Concavity in a coupling for the three-state quantum Potts model on an open chain of three sites

The bonds ⟨ij⟩ are 1–2, 2–3. Each site has one of three colours. A bond with equal colours has energy J, and each change of one site's colour has amplitude −h. Bound the lowest eigenvalue E(J) over the whole range given, and at its midpoint the ground-state mean O of dH/dJ, which is the number of bonds with equal colours.
  (a) h = 1; 3 ≤ J ≤ 5
  (b) h = 3; −5 ≤ J ≤ −3

Bounds are rounded outwards (lower ones down, upper ones up). Percentages come from the rounded numbers as printed.

(a) No off-diagonal element is positive, so by Perron–Frobenius some ground state is nonnegative and has every symmetry. Up to the site permutation (1 3), and renaming the colours, the amplitudes (with their weights) are ψ₁ on AAA (3), ψ₂ on AAB (12), ψ₃ on ABA (6), ψ₄ on ABC (6). The weight w counts the configurations that share an amplitude. H is symmetric for the squared norm Σ wψ², and ⟨H⟩ = Σ wψ(Hψ)/Σ wψ². On the amplitudes, H acts as
  (Hψ)₁ = 2Jψ₁ − 4ψ₂ − 2ψ₃
  (Hψ)₂ = −ψ₁ + (−2 + J)ψ₂ − ψ₃ − 2ψ₄
  (Hψ)₃ = −ψ₁ − 2ψ₂ − ψ₃ − 2ψ₄
  (Hψ)₄ = −4ψ₂ − 2ψ₃

For any positive ψ, the lowest level is a weighted average of the entry-by-entry ratios Hψ/ψ, as the overlap of ψ with that nonnegative ground state shows. So the least ratio is a lower bound (Barta). Barta's bound at the two ends:
  at J = 3, ψ = (25, 35, 58, 56) gives Hψ = (−106, −160, −265, −256) and E ≥ −32/7 ≥ −4.58
  at J = 5, ψ = (13, 21, 47, 44) gives Hψ = (−48, −85, −190, −178) and E ≥ −85/21 ≥ −4.05
A minimum of linear functions is concave, so in between E lies above the chord through these bounds: E ≥ −5.375 + 0.265J.

The trial state (4, 6, 12, 11) gives
  E ≤ [−576 − 3600 − 3600 − 3168 + (96 + 432)J]/(48 + 432 + 864 + 726) = (−10944 + 528J)/2070,
so −4.315 ≤ E(4) ≤ −4.26. The midpoint's ground state is a trial state at both ends, so E(midpoint ± s) ≤ E(midpoint) ± sO. Thus (−4.05 + 4.26) ≤ O ≤ (−4.26 + 4.58), or 0.210 ≤ O ≤ 0.320. Numerically (uncertified) E(4) ≈ −4.268 and O ≈ 0.258, so the range is 43% of |O|.

(b) Now
  (Hψ)₁ = 2Jψ₁ − 12ψ₂ − 6ψ₃
  (Hψ)₂ = −3ψ₁ + (−6 + J)ψ₂ − 3ψ₃ − 6ψ₄
  (Hψ)₃ = −3ψ₁ − 6ψ₂ − 3ψ₃ − 6ψ₄
  (Hψ)₄ = −12ψ₂ − 6ψ₃

Barta's bound at the two ends:
  at J = −5, ψ = (57, 41, 32, 31) gives Hψ = (−1254, −904, −699, −684) and E ≥ −684/31 ≥ −22.07
  at J = −3, ψ = (24, 20, 17, 17) gives Hψ = (−486, −405, −345, −342) and E ≥ −345/17 ≥ −20.30
The chord gives E ≥ −17.645 + 0.885J.

The trial state (13, 10, 8, 8) gives
  E ≤ [−6552 − 20520 − 8208 − 8064 + (1014 + 1200)J]/(507 + 1200 + 384 + 384) = (−43344 + 2214J)/2475,
so −21.185 ≤ E(−4) ≤ −21.09. The ends then give (−20.3 + 21.09) ≤ O ≤ (−21.09 + 22.07), or 0.790 ≤ O ≤ 0.980. Numerically E(−4) ≈ −21.092 and O ≈ 0.887, so the range is 21% of |O|.